20 strictly correlated electrons in a super-Gaussian cloud

In continuous three-dimensional space, 20 electrons have a density ρ ∝ exp(−r³). Pairs at distance d repel with w = exp(−d/5)/d. V is the least mean repulsion of any plan, a joint distribution of the 20 positions with density ρ.

Bounds on V are rounded outwards (lower ones down, upper ones up), and percentages come from the printed numbers unless stated otherwise.

A first bound uses only ∫r²ρ ≈ 20·0.903 ≈ 18.1. As Σ_{i<j} d² = 20Σ|r_i|² − |Σr_i|², the mean d² of the 190 pairs is at most (2/19)·18.1 ≈ 1.91, and since w is falling and convex in d², V is at least 190 times w at that d²: V ≥ 104.

Upper bounds. The mean number N(r) within r is 1, 2, … at r = 0.372, 0.472, 0.546, 0.607, 0.660, 0.709, 0.755, 0.799, 0.842, 0.885, 0.928, 0.971, 1.02, 1.06, 1.12, 1.17, 1.24, 1.32, 1.44. Cut ρ into 2000 thin shells of equal weight, deal them into 100 equally likely configurations, optimize each one's angles and rotate it at random. Placing electrons at N(r) = t, 1 + t, 2 + t, … for 0 < t < 1 gives V ≤ 131.936, the zigzag t, 2 − t, 2 + t, 4 − t, 4 + t, … gives 131.846, and annealing the deal gives 131.798 (26 s).

Lower bounds. Suppose w ≥ g = u(r) + u(r′) + Σ_{l≤L} K_l(r, r′) P_l(cos θ) at all radii and mutual angles θ, where each kernel K_l is positive semidefinite. Summed over all pairs and self-pairs, its term is a sum of squared multipole moments, which average at least those of ρ (zero for l > 0). So V ≥ 19∫ρu + ½∬ρρK₀ − ½Σ∫ρK_l(r, r). A semidefinite program finds g in 20 radial splines, and interval arithmetic checks it everywhere, lowering it slightly where needed. Gaps to the best plan are relative to its repulsion:
L | unknowns | V ≥ | gap | time | g at r = r′ = 0.88
0 | 210 | 82.241 | 38% | 4 s | 0.400
1 | 420 | 118.101 | 10% | 8 s | 0.625 + 0.351 cos θ
2 | 630 | 126.432 | 4.1% | 10 s | 0.699 + 0.464 cos θ + 0.165 P₂
3 | 840 | 130.388 | 1.1% | 11 s | 0.752 + 0.568 cos θ + 0.287 P₂ + 0.113 P₃
4 | 1050 | 131.401 | 0.30% | 14 s | 0.777 + 0.618 cos θ + 0.355 P₂ + 0.168 P₃ + 0.053 P₄
6 | 1470 | 131.640 | 0.12% | 19 s | 0.793 + 0.651 cos θ + 0.401 P₂ + 0.211 P₃ + 0.088 P₄ + 0.023 P₅
8 | 1890 | 131.642 | 0.12% | 25 s | 0.793 + 0.650 cos θ + 0.401 P₂ + 0.210 P₃ + 0.088 P₄ + 0.023 P₅
Terms of g under 0.0005 in size are left out.

So 131.642 ≤ V ≤ 131.798. What follows is uncertified. In the best plan, multipole fluctuations account for 2% of the unrounded gap (l = 1), 4% (l = 2), 4% (l = 3), 8% (l = 4) and 3% (l = 5). The rest is any other l, w − g on the plan's pairs, and discretization.

The bound's derivative approximates the Kantorovich potential v = δV/δρ; a trap −v would balance the repulsion. The last three columns are averages over the best plan, for an electron at r and for the count within r:
r | N(r) | ρ | v − v(1.7) | outward force | distance to nearest neighbour | count's variance
0.22 | 0.21 | 4.7 | 12.1 | 4.3 | 0.64 | 0.2
0.31 | 0.59 | 4.6 | 11.7 | 5.8 | 0.67 | 0.2
0.52 | 2.62 | 4.1 | 10.2 | 8.7 | 0.64 | 0.5
0.65 | 4.80 | 3.6 | 8.95 | 9.9 | 0.68 | 0.5
0.75 | 6.88 | 3.1 | 7.93 | 10 | 0.69 | 0.5
0.84 | 8.94 | 2.6 | 6.99 | 10 | 0.71 | 0.8
0.93 | 11.05 | 2.1 | 6.06 | 10 | 0.72 | 0.2
1 | 12.64 | 1.8 | 5.35 | 9.9 | 0.77 | 0.5
1.1 | 14.72 | 1.3 | 4.38 | 9.4 | 0.77 | 0.4
1.3 | 17.78 | 0.53 | 2.65 | 8.0 | 0.88 | 0.4
1.5 | 19.32 | 0.16 | 1.19 | 6.6 | 1.0 | 0.5
1.7 | 19.85 | 0.035 | 0 | 5.4 | 1.1 | 0.1

How closely the rounded series for g follow w at r = r′ = 0.88 (rounded and not yet lowered, they can slightly exceed it):
θ | w | L = 1 | L = 2 | L = 4 | L = 8
15° | 4.158 | 0.964 | 1.296 | 1.865 | 2.023
30° | 2.004 | 0.929 | 1.204 | 1.590 | 1.672
45° | 1.298 | 0.873 | 1.068 | 1.252 | 1.271
60° | 0.953 | 0.801 | 0.910 | 0.953 | 0.953
75° | 0.753 | 0.716 | 0.753 | 0.745 | 0.749
90° | 0.626 | 0.625 | 0.617 | 0.619 | 0.626
105° | 0.542 | 0.534 | 0.513 | 0.541 | 0.542
120° | 0.484 | 0.450 | 0.446 | 0.482 | 0.482
150° | 0.419 | 0.321 | 0.400 | 0.410 | 0.420
180° | 0.400 | 0.274 | 0.400 | 0.399 | 0.399

Each program's dual is a relaxed pair distribution. In any plan 20 + 2⟨Σ_{i<j} P_l(cos θ)⟩ is a mean square, but these distributions need to keep it nonnegative only for l ≤ L:
l | L = 1 | L = 2 | L = 4 | L = 8 | plan
1 | 0.3 | 0.03 | 0.1 | 0.1 | 0.1
2 | −166 | 1.5 | 0.2 | 0.2 | 0.2
3 | 48 | −166 | 4 | 2.5 | 3
4 | 154 | 151 | 4 | 6 | 4
5 | −14 | 13 | −54 | 1.7 | 1.7
6 | −84 | 123 | 122 | 19 | 23